Two-mode Rabi model with a Stark term and a Kerr term: lowest level of a sector

A doublet (σz = ±1, σ₊ = σ₋† = |↑⟩⟨↓|) couples to untruncated oscillators a and b. In units of a's quantum,
H = a†a + b†b + σz + 0.1σz a†a + 0.5a†²a² + 0.1(ab + a†b†)(σ₊ + σ₋).
Enclose the lowest energy E among the states that H connects to |0,0,↓⟩ (no quanta in a, none in b).

Bounds and percentage ranges are rounded outwards (lower ends down, upper ends up). Gaps, misses and percentage errors come from the printed numbers.

abσ₊ annihilates |0,0,↓⟩, and a†b†σ₊ and a†b†σ₋ alternately generate |0,0,↓⟩, |1,1,↑⟩, |2,2,↓⟩, |3,3,↑⟩, |4,4,↓⟩, …. In this chain d(n) = ⟨n|H|n⟩ and β(n) = ⟨n−1|H|n⟩², counting sites from 0.
|2j,2j,↓⟩: d(2j) = 2j + 2j − 1 − 0.1(2j) + 0.5(2j)(2j−1) = 2j² + 2.8j − 1, β(2j) = 0.01(2j)².
|2j+1,2j+1,↑⟩: d(2j+1) = (2j+1) + (2j+1) + 1 + 0.1(2j+1) + 0.5(2j+1)(2j) = 2j² + 5.2j + 3.1, β(2j+1) = 0.01(2j+1)².
Thus d = −1, 3.1, 3.8, 10.3, 12.6, 21.5, 25.4, 36.7, … and β = 0, 0.01, 0.04, 0.09, 0.16, 0.25, 0.36, 0.49, ….

For any weight q > 0, a link can lower the energy by at most qψ(n)² + (β/q)ψ(n−1)², by a completed square. So H ≥ diag R, with R(n) = d(n) − q(n) − β(n+1)/q(n+1) and q(0) = 0. The weights q(2j) = 2j and q(2j+1) = 3.2(2j+1) give
R(2j) = 2j² + 2.8j − 1 − 2j − 0.003125(2j+1) = 2j² + 0.79375j − 1.003125,
R(2j+1) = 2j² + 5.2j + 3.1 − 3.2(2j+1) − 0.01(2j+2) = 2j² − 1.22j − 0.12.
So R = −1.003125, −0.12, 1.790625, 0.66, 8.584375, … and E ≥ R(0) = −1.003125.

Now keep sites 0 to 3 exact. For the tail, q(2j) = 2(2j) and q(2j+1) = 2(2j+1) give
R(2j) = 2j² + 2.8j − 1 − 2(2j) − 0.005(2j+1) = 2j² − 1.21j − 1.005,
R(2j+1) = 2j² + 5.2j + 3.1 − 2(2j+1) − 0.005(2j+2) = 2j² + 1.19j + 1.09.
Beyond site 3, R(n) ≥ R(4) = 4.575 ≥ x = −1.0026, so there the pivots of H − x, eliminated inwards by p(n) = d(n) − x − β(n+1)/p(n+1), are at least q(n). From q(4) = 8, rounding down:
p(3): 11.3026 − 0.16/8 → 11.2826
p(2): 4.8026 − 0.09/11.2826 → 4.7946
p(1): 4.1026 − 0.04/4.7946 → 4.0942
p(0): 0.0026 − 0.01/4.0942 → 0.0001
All are positive, so E ≥ −1.0026. The state ψ = (50, −1) has Σψ² = 2501 and Σdψ² = −2500 + 3.1 = −2496.9, and the links subtract 2(50√0.01) ≥ 10, so ⟨H⟩ ≤ (−2496.9 − 10)/2501 ≤ −1.0023.

The coupling lowers the level by S = d(0) − E ≈ 0.00244. Each row is a separate certificate, whose pivots keep more digits than the worked ones.
last site kept | lower (pivots) | upper (chain cut there) | gap/S | time
1 | −1.0024436 | −1.0024375 | 0.0025 | 4 ms
2 | −1.002442547 | −1.002442531 | 6.6e-6 | 3 ms
3 | −1.0024425396 | −1.0024425394 | 8.2e-8 | 3 ms

The bound −1.003125 misses by 28% of S, of which 78% is ⟨R⟩ − R(0) and 22% the dropped squares. Uncertified, ⟨a†a⟩ ≈ 5.98e-4, ⟨b†b⟩ ≈ 5.98e-4 and ⟨σz⟩ ≈ −0.999.

Second-order perturbation theory about site 0 gives −1 − 0.01/4.1 ≈ −1.00243902439, which is too high by 0.14% of S. Fourth order adds (0.01/4.1²)(0.01/4.1 − 0.04/4.8) ≈ −0.00000350643, and the sum, −1.00244253082, is too high by 3.5e-4% to 3.6e-4% of S. Without the odd links (rotating-wave approximation) the lowest level is the unpaired |0,0,↓⟩, at −1, which is too high by 100% of S.

With the couplings scaled by λ, new round weights, and the miss and S taken from each row's upper bound:
λ | bound from the least R | E | its miss/S
0.25 | −1.0002500 | [−1.0001525, −1.0001524] | 64%
0.5 | −1.001000 | [−1.000610, −1.000609] | 64%
1.5 | −1.00750 | [−1.00551, −1.00550] | 36%
2 | −1.01250 | [−1.00982, −1.00981] | 27%
3 | −1.03000 | [−1.02225, −1.02224] | 35%